Closing an energy window from both sides: 5 electrons in 8 orbitals of the radical [BeH][AlH]

The radical AlBeH₂ (SMILES [BeH][AlH]). Bond lengths in Å: Be–Al 2.21; Be–H3 1.30. We keep 5 electrons in 8 localized ROHF/def2-SVP orbitals of the doublet, and freeze the other 14. Filled in the mean field: 1 = σ(Be–H3), 2 = σ(Be–Al). Half filled: 3 = π(Be–Al). Empty: 4 = p(Be), 5 = σ*(Be–Al), 6 = σ*(Be–H3), 7 = outer σ(Be–Al), 8 = outer σ(Be–H3). Outer orbitals lie beyond the valence shells.

H = Σ h_pq E_pq + ½ Σ (pq|rs)(E_pq E_rs − δ_qr E_ps), where E_pq = a_p†a_q + b_p†b_q, and a and b annihilate up and down electrons. Our bounds are for this finite model, defined by these rounded integrals, with h_pq = h_qp, (pq|rs) = (qp|rs) = (rs|pq) and all others zero. Repulsion integrals under 15 were replaced by their mean field. All energies are in millihartree.
h11 = −1670, h22 = −1585, h33 = −1117, h44 = −1246, h55 = −1000, h66 = −1017, h77 = −870, h88 = −844, h12 = −36, h16 = 32, h18 = 194, h23 = 5, h24 = 77, h25 = −66, h26 = −15, h27 = 141, h34 = −85, h35 = −103, h36 = −1, h38 = −24, h45 = 26, h46 = −3, h47 = −31, h48 = −13, h56 = −114, h57 = 18, h58 = 4, h67 = −44, h68 = 97, h78 = −30
(11|11) = 569, (11|22) = 232, (11|33) = 171, (11|44) = 326, (11|55) = 231, (11|66) = 520, (11|77) = 193, (11|88) = 433, (22|22) = 420, (22|33) = 283, (22|44) = 299, (22|55) = 361, (22|66) = 254, (22|77) = 292, (22|88) = 198, (33|33) = 300, (33|44) = 225, (33|55) = 268, (33|66) = 182, (33|77) = 236, (33|88) = 154, (44|44) = 356, (44|55) = 287, (44|66) = 328, (44|77) = 226, (44|88) = 261, (55|55) = 346, (55|66) = 249, (55|77) = 257, (55|88) = 196, (66|66) = 514, (66|77) = 203, (66|88) = 394, (77|77) = 245, (77|88) = 171, (88|88) = 380
(14|14) = 29, (16|16) = 122, (18|18) = 82, (23|23) = 43, (24|24) = 23, (25|25) = 61, (27|27) = 42, (34|34) = 35, (35|35) = 26, (37|37) = 17, (45|45) = 22, (46|46) = 30, (68|68) = 26
(11|16) = −108, (11|18) = −107, (11|24) = −22, (11|25) = 42, (11|26) = 22, (11|27) = −18, (11|34) = 42, (11|35) = 28, (11|45) = −26, (11|67) = −22, (11|78) = 22, (22|16) = 30, (22|18) = −35, (22|23) = 21, (22|24) = −21, (22|26) = −29, (22|27) = −76, (22|35) = 35, (22|38) = 15, (22|45) = −16, (22|46) = −16, (22|57) = 15, (22|67) = 15, (22|68) = −18, (33|16) = 16, (33|18) = −17, (33|23) = −26, (33|25) = −19, (33|27) = −28, (33|34) = −35, (44|16) = 30, (44|18) = −54, (44|23) = 19, (44|24) = −15, (44|25) = 47, (44|27) = −32, (44|34) = 40, (44|35) = 38, (44|68) = −18, (55|16) = 29, (55|18) = −38, (55|23) = 23, (55|26) = −23, (55|27) = −55, (55|35) = 25, (55|58) = 15, (55|68) = −18, (66|16) = −108, (66|18) = −88, (66|23) = 19, (66|24) = −20, (66|25) = 46, (66|26) = 18, (66|27) = −24, (66|34) = 42, (66|35) = 32, (66|45) = −23, (66|67) = −20, (66|78) = 17, (77|18) = −20, (77|27) = −36, (77|35) = 16, (88|16) = −74, (88|18) = −52, (88|24) = −15, (88|25) = 29, (88|26) = 15, (88|34) = 30, (88|35) = 21, (88|45) = −19, (88|67) = −15, (88|78) = 17
(14|46) = 27, (16|68) = −23, (23|25) = 20, (23|34) = 26, (24|45) = 19, (24|46) = 15, (25|34) = 26, (25|35) = 19, (34|35) = 15

We want a narrow window on the energy E of the lowest doublet. Is the lower bound or the trial state more at fault? The variational 2-RDM (two-electron reduced density matrix) lower bound, or bootstrap, is a semidefinite program. Its unknowns are the one- and two-body moments (expectation values), and it minimizes ⟨H⟩ under conditions that the true state meets. The moments that it finds, the minimizer, need not be those of any state. They can be taken real, and averaged over spin rotations. For an open shell, averaging over rotations makes the program smaller but the bound weaker. We start with the sum rules ⟨N⟩ = 5, ⟨E_pq N⟩ = 5⟨E_pq⟩ and ⟨S²⟩ = ¾, and with ⟨O†O⟩ ≥ 0 for every O that removes two electrons (the P condition), adds two (Q) or moves one (G). At each step we try further conditions, going on to larger ones, up to a limit, if none gains much. We shortlist them by their results, and from that list keep the cheapest that gains at least two thirds as much as the best. We then try some larger trial states, and take the smallest that would gain more than that condition did. As if full CI were out of reach, we allow at most 856 coefficients.

For orbital 1, say, n1 = E11, m1 = 2 − n1, S1 is its spin, and z1, s1 and d1 project on zero, single and double occupation. A configuration lists the number of electrons in each orbital. The upper bound comes from a cheap configuration-interaction (CI) trial state, here CI in the configurations 22100000, 02100200, 02100002, 20102000, 21110000, 21011000, 20100020 and 02120000, at −4870.098. Its main configurations, with their weights rounded down, are 22100000 97.6%, 02100200 0.72%, 21110000 0.55%, 02100002 0.35%, 20102000 0.28%, 20100020 0.15%. We start from the minimizer's likeliest configuration, and add others, now and later, in order of their gains in perturbation theory. Numbers are computed in floating point unless they are called proved. Proved bounds are rounded outwards. Unproved energies and gains can be off by 1 in their last digit, as we round them so that they add up. Working uses the printed numbers, an expectation value given without working uses the unrounded moments, and a 0 may be a small number rounded.

Step 1. P, Q and G give −4877.695, which leaves a gap of 7.597. We show a few of the moments, rounded, in units of 10⁻⁴. We mostly pick ones that differ a lot from the trial state's, or that a test below depends on.
moment | meaning | trial state | minimizer
n4 | electrons in p(Be) | 85 | 250
z1 | σ(Be–H3) empty | 116 | 161
m1m2 | holes in σ(Be–H3) times holes in σ(Be–Al) | 0 | 349
S1·S3 | spin correlation of σ(Be–H3) and π(Be–Al) | 0 | 51
S1·S4 | spin correlation of σ(Be–H3) and p(Be) | 0 | 12
E42 | an electron from σ(Be–Al) to p(Be) | −1 | 79
E42² | a pair from σ(Be–Al) to p(Be) | 0 | −934
Against the trial state, the minimizer changes the terms of H that move no electrons by +13.88. Among the others, it saves most on moving an electron from σ(Be–Al) to p(Be) (−3.43), then a pair from σ(Be–Al) to p(Be) (−2.15), then a pair from σ(Be–H3) to σ*(Be–H3) (−1.90).

Erdahl's T1 condition is ⟨O†O + OO†⟩ ≥ 0 for any sum O of products of three annihilators. The three-body terms cancel. T2 is like T1, but for products of a creator followed by two annihilators. The negative eigenvalues of the whole T1 matrix, over spin orbitals, add up to −864 in those units, with most weight on products of the orbitals 235 (14%), 234 (13%), 237 (9%) and 224 (6%). Those of T2 add up to −6819, led by 2†23 (5%), 4†34 (3%), 2†24 (2%) and 1†23 (2%).

To find the numbered tests, we scan thousands of simple inequalities at the minimizer, and pick a few that it breaks, favouring short ones with a large estimated gain.

(1) The spin of π(Be–Al) can couple to σ(Be–H3) only while that holds one electron, and S1·S3 is −¾ in a singlet and ¼ in a triplet. So S1·S3 ≤ ¼ s1.
⟨¼ s1 − S1·S3⟩ = ¼(10) − 51 = −48.5, which is impossible. The trial state gives 0.

(2) While σ(Be–H3) holds one electron, the other orbitals have spin 0 or 1, to make ½ in all. Then S1·S = ½(S² + S1² − (S − S1)²) is ¾ or −¼. So S1·S ≤ ¾ s1.
⟨S1·S⟩ = ⟨¾ s1 + S1·S2 + S1·S3 + S1·S4 + S1·S5 + S1·S6 + S1·S7 + S1·S8⟩ = ¾(10) + 4 + 51 + 12 + 0 + 1 + 1 + 0 = 76.5
⟨¾ s1 − S1·S⟩ = ¾(10) − 76.5 = −69, which is impossible. The trial state gives 0.

T2′ extends T2 by letting each of its two squares add its own single annihilators, on any of the same orbitals, to O. Braces limit O to some orbitals. Three sets in braces give the orbitals for each of O's three factors. Doublet or quartet limits O to that spin. We can ask that a few orbitals have a positive reduced density matrix, with only the electron numbers and spins that the other orbitals can complete. Its higher moments are new unknowns, shared with any other condition on those orbitals.
A condition's cost is its number of Lagrange multipliers: one for an equation or inequality, and r(r + 1)/2 for each spin block with r rows, which makes 6304 for P, Q and G. Its least eigenvalue is that of its matrix at the current minimizer, in the moments' units, with a row for each distinct product of operators. Its gain is the rise in the bound when we add it and solve again. A density matrix has a row for each allowed state. Higher moments are chosen to make the least eigenvalue as large as possible, even where kept conditions share them.
To search for good orbitals for a type of condition, we estimate the gains of many choices, solve with up to three of the most promising, and list the best. Other candidates may just take the orbitals of a numbered test. In all we solve with 11 conditions, and list 8.
condition | cost | least eigenvalue | gain
(2) alone | 1 | – | 0.167
(1) alone | 1 | – | 0.082
(2) for every choice of orbitals | 8 | – | 0.395
quartet T2 on {2,3,4} | 45 | −45 | 0.334
(1) for every choice of orbitals | 56 | – | 0.282
density matrices of {1,3,8}, {2,3,4} and {2,3,5} | 312 | −6.1 | 0.871
T2′ on {2,4}†{2,4}{2,3,5} | 520 | −56 | 0.657
quartet T1 on {1,2,3,4,5,6,8} | 630 | −21 | 0.121
We keep the density matrices of {1,3,8}, {2,3,4} and {2,3,5}, and the gap falls to 6.726.

We can also lower the upper bound. The trial state has 10 coefficients, one for each spin-adapted configuration, and we try some with more.
trial state | coefficients | fall in energy
the same CI with 20120000, 21002000, 20201000 and 22010000 added | 14 | 1.900
CI with a fixed number of electrons in each group of orbitals (2 in {1,6}, 2 in {2,4}, 1 in {3,5}, 0 in {7}, 0 in {8}) | 34 | −9.324
CI with at most one singly occupied orbital | 168 | −1.802
multireference CISD (up to two electrons moved from 22100000 or 02100200) | 336 | 3.042
We move to the same CI with 20120000, 21002000, 20201000 and 22010000 added, at −4871.998, and the gap falls to 4.826.

Step 2.
moment | meaning | trial state | minimizer
n4 | electrons in p(Be) | 127 | 239
m1m2 | holes in σ(Be–H3) times holes in σ(Be–Al) | 0 | 340
m1n4 | holes in σ(Be–H3) times electrons in p(Be) | 30 | 229
m1n6 | holes in σ(Be–H3) times electrons in σ*(Be–H3) | 289 | 369
E61² | a pair from σ(Be–H3) to σ*(Be–H3) | −1676 | −1839

The negative eigenvalues of T1 add up to −554, led by 233 (8%), 224 (7%), 226 (6%) and 236 (6%). Those of T2 add up to −5470, led by 2†23 (2%), 4†34 (2%), 1†23 (2%) and 1†12 (1%).

(3) An odd number of electrons in σ(Be–H3), p(Be), σ*(Be–H3) and outer σ(Be–H3) leaves a net spin. With Y = m1 − n4 − n6 − n8 + 1 and T = S1 − S4 + S6 + S8, Y + 2Tz is odd, so its square is at least 1, and averaging over rotations gives 3Y² + 4T² ≥ 3.
⟨Y²⟩ = ⟨1 + 3 m1 − n4 − n6 − n8 + 2 z1 + 2 d4 + 2 d6 + 2 d8 − 2 m1n4 − 2 m1n6 − 2 m1n8 + 2 n4n6 + 2 n4n8 + 2 n6n8⟩ = 10000 + 3(323) − 239 − 189 − 91 + 2(154) + 2(44) + 2(87) + 2(44) − 2(229) − 2(369) − 2(180) + 2(77) + 2(31) + 2(3) = 9774
⟨T²⟩ = ⟨¾ s1 + ¾ s4 + ¾ s6 + ¾ s8 − 2 S1·S4 + 2 S1·S6 + 2 S1·S8 − 2 S4·S6 − 2 S4·S8 + 2 S6·S8⟩ = ¾(14) + ¾(151) + ¾(15) + ¾(4) − 2(11) + 2(1) + 2(0) − 2(6) − 2(−2) + 2(−2) = 106
⟨3Y² + 4T² − 3⟩ = 3(9774) + 4(106) − 30000 = −254, which is impossible. The trial state gives 0.

(4) X = n4 + n6 + n8 − m1, the electrons in σ(Be–H3), p(Be), σ*(Be–H3) and outer σ(Be–H3) less 2, takes integer values, so X² ≥ X.
⟨X⟩ = ⟨n4 + n6 + n8 − m1⟩ = 239 + 189 + 91 − 323 = 196
⟨X²⟩ = ⟨m1 + n4 + n6 + n8 + 2 z1 + 2 d4 + 2 d6 + 2 d8 − 2 m1n4 − 2 m1n6 − 2 m1n8 + 2 n4n6 + 2 n4n8 + 2 n6n8⟩ = 323 + 239 + 189 + 91 + 2(154) + 2(44) + 2(87) + 2(44) − 2(229) − 2(369) − 2(180) + 2(77) + 2(31) + 2(3) = 166
⟨½X(X − 1)⟩ = ½(166) − ½(196) = −15, which is impossible. The trial state gives 8. Mixing in 15/23 ≈ 65% of the trial state would repair it, so alone it can close at most that much of the gap.

We solve with 10 conditions, and list 7.
condition | cost | least eigenvalue | gain
(4) alone | 1 | – | 0.027
(3) alone | 1 | – | 0.064
T2 on {1,4} | 39 | −8.6 | 0.009
density matrices of {1,2,6}, {1,4,6} and {2,4,6} | 312 | −3.8 | 0.603
T2′ on {2,4}†{2,4}{2,3,5} | 520 | −6.7 | 0.024
T2′ on {2,4,6} | 606 | −20 | 0.070
quartet T1 on {1,2,3,4,5,6,8} | 630 | −3.2 | 0.002
The last addition has cut the gain of T2′ on {2,4}†{2,4}{2,3,5} from 0.657 to 0.024. We keep the density matrices of {1,2,6}, {1,4,6} and {2,4,6}, and the gap falls to 4.223.

trial state | coefficients | fall in energy
the same CI with 02101100 and 02100101 added | 18 | 0.260
CISD (up to two electrons moved from 22100000) | 208 | 0.806
multireference CISD (up to two electrons moved from 22100000 or 02100200) | 336 | 1.142
multireference CISD (up to two electrons moved from 22100000, 02100200 or 21110000) | 487 | 1.219
We move to CISD (up to two electrons moved from 22100000), at −4872.804, and the gap falls to 3.417.

Step 3.
moment | meaning | trial state | minimizer
m1m2 | holes in σ(Be–H3) times holes in σ(Be–Al) | 1 | 230
m1n4 | holes in σ(Be–H3) times electrons in p(Be) | 34 | 174
m1n5 | holes in σ(Be–H3) times electrons in σ*(Be–Al) | 3 | 125
S3·S6 | spin correlation of π(Be–Al) and σ*(Be–H3) | 0 | 14
E42 | an electron from σ(Be–Al) to p(Be) | 80 | 62
Against the trial state, the minimizer changes the terms of H that move no electrons by +8.54. Among the others, it saves most on moving an electron from σ(Be–Al) to p(Be) (−1.12), then a pair from σ(Be–H3) to σ*(Be–H3) (−1.10), then two electrons from σ(Be–Al) and π(Be–Al) to p(Be) and σ*(Be–Al) (−1.10).

The negative eigenvalues of T1 add up to −342, led by 233 (12%), 235 (7%), 117 (7%) and 237 (6%). Those of T2 add up to −3933, led by 2†23 (2%), 4†34 (2%), 4†27 (2%) and 6†28 (2%).

(5) W = S4·S6 − 3 S3·S6 vanishes unless σ*(Be–H3) has an unpaired electron. If only orbital 4 has one too, W ≥ −¾, and if only 3 has, W ≥ −¾. If both have, W is −½ in the quartet and ½ ± ½√13 in the doublets. So, rounding down, W ≥ −(11/8) s6.
⟨(11/8) s6 + S4·S6 − 3 S3·S6⟩ = (11/8)(15) + (−4) − 3(14) ≈ −25.4, which is impossible. The trial state gives 5.8.

(6) An odd number of electrons in σ(Be–H3), p(Be), σ*(Be–H3) and outer σ(Be–H3) leaves a net spin. With Y = m1 − n4 − n6 − n8 + 1 and T = S1 − S4 − S6 + S8, Y + 2Tz is odd, so 3Y² + 4T² ≥ 3.
⟨Y²⟩ = ⟨1 + 3 m1 − n4 − n6 − n8 + 2 z1 + 2 d4 + 2 d6 + 2 d8 − 2 m1n4 − 2 m1n6 − 2 m1n8 + 2 n4n6 + 2 n4n8 + 2 n6n8⟩ = 10000 + 3(317) − 219 − 186 − 92 + 2(150) + 2(42) + 2(86) + 2(44) − 2(174) − 2(359) − 2(181) + 2(22) + 2(36) + 2(4) = 9794
⟨T²⟩ = ⟨¾ s1 + ¾ s4 + ¾ s6 + ¾ s8 − 2 S1·S4 − 2 S1·S6 + 2 S1·S8 + 2 S4·S6 − 2 S4·S8 − 2 S6·S8⟩ = ¾(17) + ¾(136) + ¾(15) + ¾(4) − 2(−1) − 2(1) + 2(0) + 2(−4) − 2(2) − 2(−2) = 121
⟨3Y² + 4T² − 3⟩ = 3(9794) + 4(121) − 30000 = −134, which is impossible. The trial state gives 43. So alone it can close at most 134/177 ≈ 76% of the gap.

We solve with 18 conditions, and list 9. From a long list like this one we also drop some at random, but never the best of all.
condition | cost | least eigenvalue | gain
(6) alone | 1 | – | 0.027
density matrix of {3,4,6} | 104 | −1.5 | 0.017
density matrices of {1,2,8}, {2,3,7} and {2,3,8} | 312 | −1.7 | 0.325
(5) for every choice of orbitals | 336 | – | 0.016
T2′ on {2,4,6} | 606 | 3.1 | 0.000
quartet T1 on {1,2,3,4,5,6,7} | 630 | 4.4 | 0.000
density matrices of {1,4,6,8} and {2,3,4,5} | 1694 | −0.59 | 1.115
T2′ on {2,4,5,8}†{2,3,4}{3,4,5} | 2511 | −18 | 0.305
T1 on {2,3,4,5,6,7} | 2695 | −16 | 0.307
We keep the density matrices of {1,4,6,8} and {2,3,4,5}, and the gap falls to 2.302.

trial state | coefficients | fall in energy
the same CI with 01110200, 00102200 and 01110002 added | 213 | 0.210
multireference CISD (up to two electrons moved from 22100000 or 02100200) | 336 | 0.336
multireference CISD (up to two electrons moved from 22100000, 02100200 or 21110000) | 487 | 0.413
CISDT (up to three electrons moved from 22100000) | 608 | 0.300
The condition gained more, so the trial state stays.

Step 4.
moment | meaning | trial state | minimizer
m1m2 | holes in σ(Be–H3) times holes in σ(Be–Al) | 1 | 160
m1n5 | holes in σ(Be–H3) times electrons in σ*(Be–Al) | 3 | 116
n4n7 | electrons in p(Be) times electrons in outer σ(Be–Al) | 0 | 43
E61² | a pair from σ(Be–H3) to σ*(Be–H3) | −1714 | −1807
E74² | a pair from p(Be) to outer σ(Be–Al) | 24 | 37

The negative eigenvalues of T1 add up to −283, led by 117 (9%), 233 (9%), 125 (8%) and 115 (6%). Those of T2 add up to −2730, led by 4†27 (3%), 6†28 (2%), 8†28 (2%) and 8†56 (2%).

(7) An orbital that is empty or doubly occupied acts as a spin ½ (Anderson's pseudospin), which adding a pair flips. W = ¼[(n4 − 1)(n7 − 1) + (E47² + E74²)] is a product of the pseudospins of p(Be) and outer σ(Be–Al). It is ¼ or −¾ if neither is singly occupied, and otherwise 0. So W ≤ ¼(1 − s4).
⟨¼(1 − s4) − W⟩ = ⟨¼ n7 + ½ d4 − ¼ n4n7 − ½ E74²⟩ = ¼(52) + ½(27) − ¼(43) − ½(37) = −2.75, which is impossible. The trial state gives 4.8. So alone it can close at most 2.75/7.55 ≈ 36% of the gap.

We solve with 17 conditions, and list 9.
condition | cost | least eigenvalue | gain
(7) alone | 1 | – | 0.003
density matrix of {4,7} | 15 | −1.6 | 0.005
density matrices of {1,2,8}, {2,3,7} and {2,3,8} | 312 | −1.4 | 0.244
density matrices of {2,3,7}, {2,3,8}, {4,5,7} and {5,6,8} | 416 | −1.1 | 0.216
quartet T2 on {2,3,5,6,8} | 1275 | −12 | 0.173
T1 on {2,3,4,5,6,7,8} | 6958 | −16 | 0.162
T2′ on {3,4,5,6,8}†{2,5,6}{2,3,6,8} | 7363 | −18 | 0.259
all of T1 | 15792 | −26 | 0.280
T2′ on {1,3,5,6,8}†{1,2,3,5,6}{1,2,3,6,8} | 19503 | −38 | 0.357
We keep the density matrices of {1,2,8}, {2,3,7} and {2,3,8}, and the gap falls to 2.058.

trial state | coefficients | fall in energy
the same CI with 01110200, 00102200 and 01110002 added | 213 | 0.210
the same CI with 01110200, 00102200, 01110002, 01011200, 00100220, 00102002, 02010002 and 02010200 added | 219 | 0.347
multireference CISD (up to two electrons moved from 22100000 or 02100200) | 336 | 0.336
CISDT (up to three electrons moved from 22100000) | 608 | 0.300
We move to the same CI with 01110200, 00102200, 01110002, 01011200, 00100220, 00102002, 02010002 and 02010200 added, at −4873.151, and the gap falls to 1.711.

Step 5.
moment | meaning | trial state | minimizer
s3 | π(Be–Al) singly occupied | 9941 | 9897
m1m2 | holes in σ(Be–H3) times holes in σ(Be–Al) | 5 | 91
m1n7 | holes in σ(Be–H3) times electrons in outer σ(Be–Al) | 1 | 62
E42 | an electron from σ(Be–Al) to p(Be) | 83 | 92
E61² | a pair from σ(Be–H3) to σ*(Be–H3) | −1752 | −1811
Against the trial state, the minimizer changes the terms of H that move no electrons by +5.36. Among the others, it saves most on moving a pair from σ(Be–H3) to σ*(Be–H3) (−0.72), then an electron from σ(Be–Al) to p(Be) (−0.54), then an electron from σ*(Be–Al) to σ*(Be–H3) (−0.53).

The negative eigenvalues of T1 add up to −212, led by 127 (13%), 125 (11%), 233 (9%) and 117 (8%). Those of T2 add up to −1840, led by 4†27 (3%), 1†12 (2%), 6†16 (2%) and 6†25 (2%).

We solve with 6 conditions, and list 5.
condition | cost | least eigenvalue | gain
density matrices of {1,2,3}, {2,5,6}, {4,5,6} and {5,6,8} | 416 | −2.1 | 0.110
density matrix of {2,3,5,6} | 847 | −0.26 | 0.258
T2′ on {1,3,5,6,8}†{1,2,3,5,6}{1,2,3,6,8} | 19503 | −29 | 0.213
T2 on {2,3,4,5,6,7} | 27531 | −15 | 0.373
T2′ on {2,3,4,5,6,7}†{1,2,3,5,6}{1,2,3,5,6,7} | 29295 | −25 | 0.403
We keep T2 on {2,3,4,5,6,7}, and the gap falls to 1.338.

trial state | coefficients | fall in energy
the same CI with 01200200, 01011002 and 00120200 added | 223 | 0.052
multireference CISD (up to two electrons moved from 22100000 or 21110000) | 384 | −0.152
multireference CISD (up to two electrons moved from 22100000, 21110000 or 02100200) | 487 | 0.066
CI with at most three singly occupied orbitals | 728 | 0.157
The condition gained more, so the trial state stays.

We stop here, at our limit of five steps.

These five additions cost 30161. Leaving out each addition in turn would lose 0.100, 0.180, 0.446, 0.231 and 0.373. For comparison, with the last trial state, P, Q and G would leave 3.169 with all of T1 at a cost of 15792, or 0.291 with all of T2′ at a cost of 164856.

For the member of the multiplet with Sz = S, which S₊ annihilates, instead of the average over rotations, P, Q and G alone would cost 18200 and leave an energy gap of 2.258.

For the conditions that we kept, the Lagrange multipliers write H as a constant plus terms with nonnegative expectation values (a sum-of-squares certificate, too long to print). Rounding them and the trial state, checking in exact arithmetic and rounding the result outwards proves −4874.490 ≤ E ≤ −4873.150.
Evaluating the certificate in the trial state shows where the remaining gap is, rounded so as to add up: 0.138 in P, 0.110 in Q, 0.436 in G, 0.022 in the density matrices of {1,3,8}, {2,3,4} and {2,3,5}, 0.135 in the density matrices of {1,2,6}, {1,4,6} and {2,4,6}, 0.186 in the density matrices of {1,4,6,8} and {2,3,4,5}, 0.062 in the density matrices of {1,2,8}, {2,3,7} and {2,3,8} and 0.249 in T2 on {2,3,4,5,6,7}. Full CI, which is affordable here, gives −4873.352, so 0.201 of the gap is the trial state's own error.